Quantum Max Cut on a ring of 3 diamonds

On 9 qubits, hᵢⱼ = (1 − SWAPᵢⱼ)/2 projects on a singlet. Bound the top eigenvalue λ of Σ hᵢⱼ over the 15 edges 1–2, 1–3, 1–8, 1–9, 2–3, 2–4, 3–4, 4–5, 4–6, 5–6, 5–7, 6–7, 7–8, 7–9, 8–9.

Bounds are rounded outwards (lower ones down, upper ones up). Percentages come from the printed bounds, and the share of λ that the matching achieves is rounded down.

Any state's score bounds λ from below. A maximum cut, {1,4,7} | {2,3,5,6,8,9}, misses 2–3, 5–6, 8–9, and scores 12/2 as a product state. Singlets on the matching 1–2, 4–6, 5–7, 8–9 leave 1/4 on the other edges, and score 4 + 11/4 = 6.75.

From above, a star of d edges has Σh ≤ (d+1)/2, so the positive parts of 2⟨h⟩ − 1 form a fractional matching. Its dual, yᵢ + yⱼ ≥ 1 with y = 1/2 on every vertex, gives λ ≤ (15 + 4.5)/2 = 9.75.

Squares of Hermitian operators are nonnegative, and expand by h² = h and {hᵢⱼ, hᵢₖ} = (hᵢⱼ + hᵢₖ − hⱼₖ)/2. Images are under the 48 symmetries generated by (8 9), (5 6), (2 3), (2 8)(3 9)(4 7) and (1 4)(5 8)(6 9).
  (7 − 3(h₁₂ + h₁₃ + h₁₈ + h₁₉))² = 49 − 19.5(h₁₂ + h₁₃ + h₁₈ + h₁₉) − 4.5(h₂₃ + h₂₈ + h₂₉ + h₃₈ + h₃₉ + h₈₉), weight 4, 3 images
  (3 − 2(h₁₂ + h₁₃ + h₂₃))² = 9 − 6(h₁₂ + h₁₃ + h₂₃), weight 7, 6 images
The weighted sum is ≥ 0, with constant 3×4×49 + 6×7×9 = 966. Dropping non-edges, each coefficient of −h should reach 120:
  12 edges like 1–2: 4×19.5 + 7×6 = 120
  2–3, 5–6, 8–9: 2×4×4.5 + 2×7×6 = 120
So λ ≤ 966/120 = 8.05.

Diagonalization certifies 7.3875 ≤ λ ≤ 7.3876. Measured from the lower end, the stars are 32% off and these squares 9.0%. At level k of a hierarchy, a semidefinite program finds the best sum of squares of degree-k polynomials in Paulis or swaps:
  Pauli level 1 (5 moments): λ ≤ 10.5001, 42% off
  swap level 1 (29 moments): λ ≤ 7.6951, 4.2% off
  Pauli level 2 (29 moments): λ ≤ 7.5444, 2.1% off
  swap level 1 plus products of two edges (65 moments, 0.1 s): λ ≤ 7.4021, 0.20% off

Uncertified ⟨h⟩ at swap level 1 (in brackets, the top eigenstate), for one edge of each symmetry class: 0.56 (0.62) on 1–2, 0.32 (0.00) on 2–3.

Total spin 9/2 scores 0. For each lower total spin S, the top eigenvalue, and its bound from swap level 1 with ⟨hS²⟩ = S(S+1)⟨h⟩ imposed:
  S = 7/2, irrep [8,1], dimension 9 − 1 = 8: 3; bound 3.015
  S = 5/2, irrep [7,2], dimension 36 − 9 = 27: x/2 ≈ 5.562, where x² − 14x + 32 = 0; bound 5.637
  S = 3/2, irrep [6,3], dimension 84 − 36 = 48: x/2 ≈ 7.388, where x⁴ − 34x³ + 396x² − 1836x + 2688 = 0; bound 7.433
  S = 1/2, irrep [5,4], dimension 126 − 84 = 42: x/2 ≈ 7.382, where x³ − 32x² + 326x − 1056 = 0; bound 7.622
Only S = 1/2 and 3/2 have bounds reaching λ.

By the printed squares alone, the matching achieves 6.75/8.05 ≥ 83.8% of λ.